Local energies of the spin-(½, 1) XXZ bond-alternating chain with single-ion anisotropy and rhombic anisotropy

Each cell n ∈ ℤ has spins aₙ and bₙ of lengths ½ and 1 (ħ = 1), and

H = Σₙ [aˣₙbˣₙ + aʸₙbʸₙ + 0.5 aᶻₙbᶻₙ + 2 (bˣₙaˣₙ₊₁ + bʸₙaʸₙ₊₁) + bᶻₙaᶻₙ₊₁ + (bᶻₙ)² − 0.25 [(bˣₙ)² − (bʸₙ)²]].

Bound the ground-state energy per cell, e, by Barta's inequality with Jastrow functions.

Bounds are rounded outwards (lower ones down, upper ones and ⟨H⟩ up), but values after ≈ are rounded to the nearest. Gaps come from the printed bounds.

Turning every aₙ by π about z leaves no positive off-diagonal element. The ground state is then nonnegative, so for any ψ > 0, e is an average of the local energy Hψ/ψ per cell over configurations, and at least its minimum. For spins of length s and z component m, put ψ = φ Π √binomial(2s, s + m). A step from m to m ± 1 then contributes s ∓ m in place of a square root. A pattern lists the sites in the order a₁, b₁, a₂, … and repeats. In patterns, +, 0 and − are m = 1, 0 and −1.

For φ = 1 the local energy is 1.5 on ↑+, −1.5 on ↑0, −3 on ↑−, 0 on ↑+↑0 and −2.25 on ↑0↑−, and a search of all patterns finds nothing lower than −3.

For φ = Πₙ u^((bᶻₙ)²), lowering aᶻₙ and raising bᶻₙ multiplies φ by u^(2bᶻₙ + 1); lowering bᶻₙ and raising aᶻₙ₊₁, by u^(−2bᶻₙ + 1); lowering bᶻₙ twice, by 1 (with the values before the move).

pattern | local energy | at u = 7/5
↑+ | 1.5 | 1.5000
↑0 | −1.5u | −2.1000
↑− | −3u⁻¹ | −2.1429
↑+↑0 | 0.75 − 0.75u | −0.3000
↑0↑− | −1.5u⁻¹ − 0.75u | −2.1214

Each piece of the local energy depends on at most two consecutive spins, so a configuration is a path through overlapping words, and the lowest is a cycle. The table shows a few, including the lowest from a search of them all, the pattern ↑−, so e ≥ −15/7 ≈ −2.1429.

For φ = Πₙ u^(2 aᶻₙbᶻₙ) v^((bᶻₙ)²) w^(2 bᶻₙaᶻₙ₊₁), lowering aᶻₙ and raising bᶻₙ multiplies φ by u^(−2bᶻₙ − 1) v^(2bᶻₙ + 1) w^(−2bᶻₙ₋₁ + 2aᶻₙ₊₁); lowering bᶻₙ and raising aᶻₙ₊₁, by u^(−2aᶻₙ + 2bᶻₙ₊₁) v^(−2bᶻₙ + 1) w^(2bᶻₙ − 1); lowering bᶻₙ twice, by u^(−4aᶻₙ) w^(−4aᶻₙ₊₁).

pattern | local energy | at u = 19/21, v = 14/17, w = 17/23
↑+ | 1.75 − 0.25u⁻²w⁻² | 1.1910
↑0 | −0.5u⁻¹vw − uvw⁻¹ | −1.3445
↑− | 0.25 − uv⁻¹w³ − 0.25u²w² − 2u³v⁻¹w | −1.6349
↑+↑0 | 0.875 − 0.125u⁻²w⁻² − 0.75u⁻¹vw⁻¹ | −0.3281
↑+↓− | 0.75 − 2u⁻³v⁻¹w − 0.25u⁻²w² | −1.8405
↑0↓0 | −1.5u⁻¹vw⁻¹ | −1.847205
↑−↓+ | 1.25 − uv⁻¹w⁻³ − 0.25u²w⁻² | −1.8454
↑0↓+↓0↑− | 0.125 − 0.25u⁻¹vw − 1.5uv⁻¹w − 0.5uvw⁻¹ − 0.125u²w² | −1.8212

With words of four spins, the search finds no cycle below the pattern ↑0↓0, so e ≥ −1.8473.

A matrix-product state of bond dimension 32 gives e ≤ −1.594. Each row below optimizes one factor for every product of z components of its type and of even degree. Distances count places in the order above. The factors printed above were simplified, so a row of the same type can do better. A gap is the distance to −1.594 as a fraction of that bound's depth below the infinite-temperature energy of 2/3.

products | factors | e ≥ | gap | some lowest patterns | ⟨H⟩ in ψ | time
one site | 1 | −2.122 | 23% | ↑0, ↑−, ↓+ | −0.914 | 0.01 s
pairs, distance ≤ 1 | 3 | −1.832 | 11% | ↑+↓−, ↑0↓0, ↑−↓+ | −1.487 | 0.02 s
pairs, distance ≤ 2 | 5 | −1.730 | 6.0% | ↑+↓−, ↑0↓0, ↑−↓+ | −1.547 | 0.02 s
pairs, distance ≤ 3 | 7 | −1.676 | 3.6% | ↑0↓0, ↑+↑−↓0, ↑0↑0↓0↓0 | −1.563 | 0.06 s
pairs, distance ≤ 4 | 9 | −1.664 | 3.1% | ↑0↓0, ↓+↓0, ↑+↓+↓− | −1.568 | 0.2 s
degree ≤ 4, distance ≤ 2 | 9 | −1.726 | 5.8% | ↑+↓−, ↑0↓0, ↑−↓+ | −1.555 | 0.06 s
degree ≤ 4, distance ≤ 3 | 19 | −1.660 | 2.9% | ↑0↓0, ↑+↑+↓−↓−, ↑+↑−↓−↓+ | −1.575 | 0.3 s

So local energies and that state give −1.660 ≤ e ≤ −1.594. The lower bound comes from the optimized factors of the row “degree ≤ 4, distance ≤ 3”, by a separate certificate that is not printed. For comparison, locally translation-invariant density matrices on six spins give e ≥ −1.618 (0.4 s), a gap of 0.024, which is 2.8 times narrower than the 0.066 of local energies. Altogether, with those density matrices, −1.618 ≤ e ≤ −1.594.